4 to 45 fermions held together by springs and Coulomb repulsion

N identical fermions move in the three-dimensional continuum at zero total momentum, with H = Σpᵢ²/2m + Σv(rᵢⱼ) over all pairs and v(r) = r² + 0.5/r. Units are ħ = m = 1. They have two spin states. Bound the bottom E of the spectrum when these hold 2 + 2, 3 + 1, 7 + 2 or 35 + 10 particles.

Bounds are rounded outwards (lower ones down, upper ones up), with each boson energy in the summary rounded up. Gaps come from the printed numbers.

Pairs. At zero total momentum H is the sum over pairs of ap² + v with a = 2/N (Hall–Post), so an even pair is above that operator's lowest even level, and an odd pair above its lowest odd one. Even pairs outnumber odd ones by at most Σ(column − row) over the Young diagram whose columns are the spin populations.
Stars. H is also half the sum, over each choice of a central particle, of the others moving independently around it in ap² + v with a = 1/(N − 1) (Lévy-Leblond). They must fill its levels by Pauli's rule. Let Fₙ be the sum of the lowest n states; labels such as 1p count the levels within a partial wave. A spin state with n particles then contributes [(N − n)Fₙ + nFₙ₋₁]/2.
Upper bounds come from determinants of oscillator orbitals, the lowest being exp(−r²/2s), filled in the order x, y, z, xx, xy, xz, yy, …. With Q quanta, their internal kinetic energy is (Q + (3/2)(N − 1))/2s, and their potential energy is a sum of Talmi integrals Iₖ, the means of v in the densities r²ᵏ exp(−r²/2s). As v is convex in r², any tangent α + λr² lies below it, and that solvable problem bounds E from the same side (envelope theory).

N = 2 + 2. At a = 1/2 the even and odd levels are at least 2.756 and 3.974. The diagram gives 0, so at least 3 of the 6 pairs are odd, and E ≥ 3 × 2.756 + 3 × 3.974 ≥ 20.19. At a = 1/3 the lowest states are at or above 2.422 (1s) and 3.368 (1p ×3), so E ≥ 2 F₂ + 2 F₁ = 2 × 5.790 + 2 × 2.422 ≥ 16.42. The determinant has Q = 2 and ⟨H⟩ = 3.25/s + (11/4)I₀ + (5/2)I₁ + (3/4)I₂. At s = 0.385, I₀, I₁, … ≈ 1.798, 2.354, 3.038, so ⟨H⟩ ≈ 8.44 + 13.11 and E ≤ 21.55. The tangent at r = 1.28 has α ≈ 0.5859 and λ ≈ 0.8808, so E ≥ 6α + 6.5√(8λ) ≥ 20.76.

N = 3 + 1. At a = 1/2 the even and odd levels are at least 2.756 and 3.974. The diagram gives −2, so at least 4 of the 6 pairs are odd, and E ≥ 2 × 2.756 + 4 × 3.974 ≥ 21.40. At a = 1/3 the lowest states are at or above 2.422 (1s) and 3.368 (1p ×3), so E ≥ 0.5 F₃ + 1.5 F₂ + 1.5 F₁ = 0.5 × 9.158 + 1.5 × 5.790 + 1.5 × 2.422 ≥ 16.89. The determinant has Q = 2 and ⟨H⟩ = 3.25/s + 2I₀ + 4I₁. At s = 0.384, I₀, I₁, … ≈ 1.796, 2.349, so ⟨H⟩ ≈ 8.464 + 12.988 and E ≤ 21.46. The tangent at r = 1.28 has α ≈ 0.5859 and λ ≈ 0.8808, so E ≥ 6α + 6.5√(8λ) ≥ 20.76.

N = 7 + 2. At a = 2/9 the even and odd levels are at least 2.160 and 2.885. The diagram gives −20, so at least 28 of the 36 pairs are odd, and E ≥ 8 × 2.160 + 28 × 2.885 ≥ 98.0. At a = 1/8 the lowest states are at or above 1.885 (1s), 2.367 (1p ×3) and 2.966 (1d ×5), so E ≥ F₇ + 3.5 F₆ + 3.5 F₂ + F₁ = 1 × 17.884 + 3.5 × 14.918 + 3.5 × 4.252 + 1 × 1.885 ≥ 86.8. The determinant has Q = 10 and ⟨H⟩ = 11/s + (101/16)I₀ + (403/16)I₁ − (101/16)I₂ + (173/16)I₃. At s = 0.261, I₀, I₁, … ≈ 1.564, 1.826, 2.243, 2.706, so ⟨H⟩ ≈ 42.1 + 71.0 and E ≤ 113.1. The tangent at r = 1.19 has α ≈ 0.6303 and λ ≈ 0.8516, so E ≥ 36α + 22√(18λ) ≥ 108.8.

N = 35 + 10. At a = 2/45 the even and odd levels are at least 1.581 and 1.790. The diagram gives −630, so at least 810 of the 990 pairs are odd, and E ≥ 180 × 1.581 + 810 × 1.790 ≥ 1734. At a = 1/44 the lowest states are at or above 1.464 (1s), 1.577 (1p ×3), 1.760 (1d ×5), 1.980 (1f ×7), 2.004 (2s), 2.132 (2p ×3), 2.222 (1g ×9), 2.327 (2d ×5) and 2.477 (1h ×11), so E ≥ 5 F₃₅ + 17.5 F₃₄ + 17.5 F₁₀ + 5 F₉ = 5 × 71.365 + 17.5 × 68.888 + 17.5 × 16.975 + 5 × 14.995 ≥ 1934. The determinant has Q = 120 and ⟨H⟩ = 93/s + ⟨V⟩. At s = 0.126, ⟨H⟩ ≈ 738.1 + 1676.0 and E ≤ 2415. The tangent at r = 1.01 has α ≈ 0.7426 and λ ≈ 0.7574, so E ≥ 990α + 186√(90λ) ≥ 2270.

Summary. The first bound puts every pair in the even level. The gap is between the best lower bound and the upper one, relative to the trial state's kinetic energy.
N | no Pauli rule | parity | stars | envelope | upper bound | gap
2 + 2 | 16.53 | 20.19 | 16.42 | 20.76 | 21.55 | 9.4% (envelope)
3 + 1 | 16.53 | 21.40 | 16.89 | 20.76 | 21.46 | 0.71% (parity)
7 + 2 | 77.7 | 98.0 | 86.8 | 108.8 | 113.1 | 10% (envelope)
35 + 10 | 1565 | 1734 | 1934 | 2270 | 2415 | 20% (envelope)
Subtracting the energy of a Gaussian state of as many bosons proves that antisymmetry costs at least 20.76 − 16.61 = 4.15 for N = 2 + 2, 21.40 − 16.61 = 4.79 for N = 3 + 1, 108.8 − 78.7 = 30.1 for N = 9 and 2270 − 1643 = 627 for N = 45.